Weighted cluster bounds for the extended Hubbard model on the square lattice at n = 1

Spin-½ electrons move on an infinite two-dimensional lattice. The bond vectors, in the lattice basis, are (1,0), (0,1). Each site has four bonds.

  H = Σ_bonds [−t T_ij + V q_i q_j] + Σ_sites (U/2) q_i²,

with T_ij = Σ_σ (c†_iσ c_jσ + h.c.) and q_i = n_i − 1. Here t = 1, V = 3 and U = 4. There is n = 1 electron per site, and e is the ground-state energy per site. How well do clusters of 2 to 8 sites bound e from below?

Bounds are rounded outwards (lower ones down, upper ones up), and levels are rounded down unless marked “about”. Unless stated otherwise, gaps and percentages come from the printed numbers.

Single bonds. Sharing each site's terms equally among its bonds writes H as a sum of two-site operators h.
  2 per cell: h = −T_12 + 3 q_1 q_2 + 0.5(q_1² + q_2²). Its covalent and even ionic singlets form [[0, −2], [−2, −2]]. With N = 0 to 4 electrons the lowest levels are 4, −0.5, −1 − √5 ≥ −3.2361, −0.5 and 4.
The minima add, so e ≥ 2 × (−3.2361) = −6.4722.

Upper bounds come from trial states. Uncorrelated sites, filled at random so as to minimize just the on-site terms, have energy 0. A Hartree–Fock state in a doubled cell (densities that differ by up to 1.95 on equivalent sites) gives e ≤ −4.23066. Separate strips holding 7/8 of the bonds, in matrix-product states of bond dimension 50, give e ≤ −3.49458. A gap is the distance from a lower bound to −4.23066, relative to the energy 4.23066 gained over the uncorrelated sites.

Anderson's clusters. Averaging a ground state over the lattice's symmetries keeps its energy and gives equivalent terms equal means. So if a cluster operator h has the same total coefficient, for each type of term, as one cell of H, then e = ⟨h⟩, which is at least the lowest level λ of h over all sectors of particle number and Sᶻ. Particle–hole symmetry makes a chemical potential unnecessary. A cluster's means refer to the lowest state of h, or to a mixture if there are several. The table gives the lower bound on e when each total is shared equally, and when the shares are optimized. Sites are named by position, so 10 is the site at (1,0).
row | sites | shape | bonds | largest sector | equal weights | optimized | gap | seconds
(a) | 00 01 10 | path | 2 | 9 | −4.82702 | −4.69814 | 11% | <0.1
(b) | 00 01 10 11 | 4-ring | 4 | 36 | −4.54469 | −4.54469 | 7.4% | <0.1
(c) | 00 01 02 11 | star | 3 | 36 | −4.51536 | −4.36865 | 3.3% | <0.1
(d) | 00 01 02 10 11 | 4-ring, one dangling site | 5 | 100 | −4.48671 | −4.35486 | 2.9% | 0.2
(e) | 01 10 11 12 21 | star | 4 | 100 | −4.37413 | −4.25257 | 0.52% | <0.1
(f) | 00 01 02 10 11 12 | two 4-rings | 7 | 400 | −4.43904 | −4.33658 | 2.5% | 0.3
(g) | 01 02 10 11 12 21 | 4-ring, two dangling sites | 6 | 400 | −4.41471 | −4.24825 | 0.42% | 0.4
(h) | 00 01 02 10 11 12 21 | two 4-rings, one dangling site | 8 | 1225 | −4.40369 | −4.24441 | 0.33% | 2
(i) | 00 01 02 10 11 12 20 21 | three 4-rings | 10 | 4900 | −4.39575 | −4.24280 | 0.29% | 16
(j) | 01 02 10 11 12 13 21 22 | two 4-rings, two dangling sites | 9 | 4900 | −4.37905 | −4.23744 | 0.16% | 5
With equal weights (f), (g), (h), (i) and (j) each lose to some smaller cluster. Optimized, (c) with 4 sites beats every equal-weight row. At equal size, optimized (c) beats (b), (e) beats (d), (g) beats (f) and (j) beats (i) despite having fewer bonds.

Number the sites as listed, from 1. Row (a) has bonds 12 13. Its optimized weights round to
  h = −2(T_12 + T_13)/2 − 2.4 q_1² + 4.4(q_2² + q_3²)/2 + 6(q_1 q_2 + q_1 q_3)/2.
With 0, 1, 2, … electrons the lowest levels are about 8.00, 1.98, −4.698, −4.697, −4.698, 1.98, 8.00. The proved minimum gives e ≥ −4.69817. A separate certificate, not shown, has less rounded coefficients, and its own minimum over all particle numbers gives −4.69814.

Row (e) has bonds 13 23 34 35. Its optimized weights round to
  h = −2(T_13 + T_23 + T_34 + T_35)/4 + 5.26(q_1² + q_2² + q_4² + q_5²)/4 − 3.26 q_3² + 6(q_1 q_3 + q_2 q_3 + q_3 q_4 + q_3 q_5)/4.
The levels are about 8.00, 4.22, −4.253, −4.12, −4.08, −4.251, −4.08, −4.12, −4.253, 4.22, 8.00. The proved minimum gives e ≥ −4.25262. A separate certificate with less rounded coefficients gives −4.25257.

Row (g) has bonds 12 14 25 34 45 46. Its optimized weights round to
  h = −0.041(T_12 + T_25)/2 − 0.946(T_14 + T_45)/2 − 1.013(T_34 + T_46)/2 + 3.06(q_1² + q_5²)/2 − 0.001 q_2² + 2.222(q_3² + q_6²)/2 − 3.281 q_4² + 0.035(q_1 q_2 + q_2 q_5)/2 + 3.67(q_1 q_4 + q_4 q_5)/2 + 2.295(q_3 q_4 + q_4 q_6)/2.
The levels are about 8.00, 4.11, −4.17, −4.210, −4.248, −4.248, −4.249, −4.248, −4.248, −4.210, −4.17, 4.11, 8.00. The proved minimum gives e ≥ −4.24859. A separate certificate with less rounded coefficients gives −4.24825.

Row (j) has bonds 12 14 25 34 45 47 56 58 78. In its certificate, h is the sum over rows of the coefficient times the average of the operators.
operators | equal share | mean at equal shares (uncertified) | optimized coefficient, rounded
T_ij, total −2:
  T_12, T_78 | 2/9 | 0.57 | −0.06
  T_14, T_25, T_47, T_58 | 4/9 | 0.30 | −1
  T_34, T_56 | 2/9 | 0.41 | −0.52
  T_45 | 1/9 | 0.20 | −0.42
q_i², total 2:
  q_1², q_2², q_7², q_8² | 1/2 | 0.95 | 1.07
  q_3², q_6² | 1/4 | 0.98 | 1.04
  q_4², q_5² | 1/4 | 0.95 | −0.11
q_i q_j, total 6:
  q_1 q_2, q_7 q_8 | 2/9 | −0.94 | −0.93
  q_1 q_4, q_2 q_5, q_4 q_7, q_5 q_8 | 4/9 | −0.91 | 3.01
  q_3 q_4, q_5 q_6 | 2/9 | −0.95 | 1.07
  q_4 q_5 | 1/9 | −0.91 | 2.85
The levels are about 8.00, 2.70, −2.08, −3.09, −3.68, −4.17, −4.237, −4.235, −4.237, −4.235, −4.237, −4.17, −3.68, −3.09, −2.08, 2.70, 8.00. The proved minimum gives e ≥ −4.23750. A separate certificate with less rounded coefficients gives −4.23744. Equal weights let ⟨T_12⟩ exceed ⟨T_45⟩ by 0.37, and the optimum brings both to about 0.24.

Reweighting (j) gains 0.14161, or 95% of its gap at equal weights. By the unrounded bounds of separate runs, reweighting only q_i q_j gives 48% of that gain, only T_ij gives 27% and only q_i² gives 14%. Reweighting all but q_i q_j gives 86%, all but T_ij gives 64% and all but q_i² gives over 99%.

The gap 0.00678 of (j) splits among the terms of H by the difference of their uncertified means:
term | coefficient per site | mean in the bound | in the best trial state | part of the gap
T_ij | −2 | 0.23966 | 0.22623 | 0.0269
q_i² | 2 | 0.97137 | 0.97398 | 0.0052
q_i q_j | 6 | −0.95014 | −0.95436 | −0.0253

Result: −4.23744 ≤ e ≤ −4.23066, a gap of 0.16%. The lower bound comes from the separate certificate for row (j).